Bazley's bounds for two particles on a sphere, with van der Waals repulsion

Two spin-½ fermions on the surface of a sphere in ℝ³ have H = −½(∇₁² + ∇₂²) + V, with V = 50/r⁶ along the chord r, for unit radius. E is the lowest level of symmetry ¹D°, whose states are functions of r times (x₁y₂ − x₂y₁)(z₁ − z₂) + (x₁z₂ − x₂z₁)(y₁ − y₂).

Bounds are rounded outwards (lower ones down, upper ones up). Gaps come from the printed numbers.

Write the state as f(r) times the free state with orbital momenta 1 and 2. On f, H = 4 + K + V, and means ⟨…⟩ have the weight r⁵(4 − r²) on [0, 2]. Here Krᵏ = ¼k(k + 8) rᵏ − k(k + 4) rᵏ⁻², so Kr² = −12 + 5r². ⟨Krᵏ⟩ = 0 gives ⟨r²⟩ = 12/5, ⟨r⁴⟩ = 32/5, ⟨r⁶⟩ = 128/7, ⟨r⁸⟩ = 384/7 and ⟨r¹⁰⟩ = 512/3.

K has eigenfunctions f₀ = 1 and f₁ = 1 − (5/12)r², at 0 and 5, and ⟨f₁²⟩ = ⟨1 − (5/6)r² + (25/144)r⁴⟩ = 1 − 2 + 10/9 = 1/9. If P projects on the first n, Schwarz's inequality gives Bazley's V ≥ P(PV⁻¹P)⁻¹P. K plus this smaller operator is an n × n matrix with all other levels untouched, so its levels are lower bounds. V⁻¹ = r⁶/50 needs
⟨f₀|r⁶|f₀⟩ = ⟨r⁶⟩ = 128/7
⟨f₀|r⁶|f₁⟩ = ⟨r⁶ − (5/12)r⁸⟩ = 128/7 − 160/7 = −32/7
⟨f₁|r⁶|f₁⟩ = ⟨r⁶ − (5/6)r⁸ + (25/144)r¹⁰⟩ = 128/7 − 320/7 + 800/27 = 416/189.
Normalized, V⁻¹ ≈ [[0.3657, −0.2743], [−0.2743, 0.3962]], which is inverted before rounding.
n = 1 gives the level 50/(128/7) ≈ 2.734 < 5, so E − 4 ≥ 2.734.
For n = 2, inverting and adding K gives [[5.687, 3.937], [3.937, 10.250]], with lowest eigenvalue 7.9685 − √(2.2815² + 3.937²) ≈ 3.418 < 12, so E − 4 ≥ 3.418.

Against the weight's r⁵, ⟨r⁻⁶⟩ diverges, so first-order theory gives no upper bound. Here are the bounds on E − 4, with gaps relative to V's shift of this level, about 3.46.
n | lower | below the final upper bound
1 | 2.734 | 21%
2 | 3.418 | 1.1%
4 | 3.4489 | 0.20%
8 | 3.455693 | 0.0024%
16 | 3.455775142 | 2.5×10⁻⁶%
32 | 3.45577522819 | 3.8×10⁻⁹%
Inner projections and Rayleigh–Ritz on 24 powers of r, odd ones included and the trial ones starting at r (0.24 s), give 3.45577522816 ≤ E − 4 ≤ 3.45577522832. Altogether 7.45577522819 ≤ E ≤ 7.45577522832.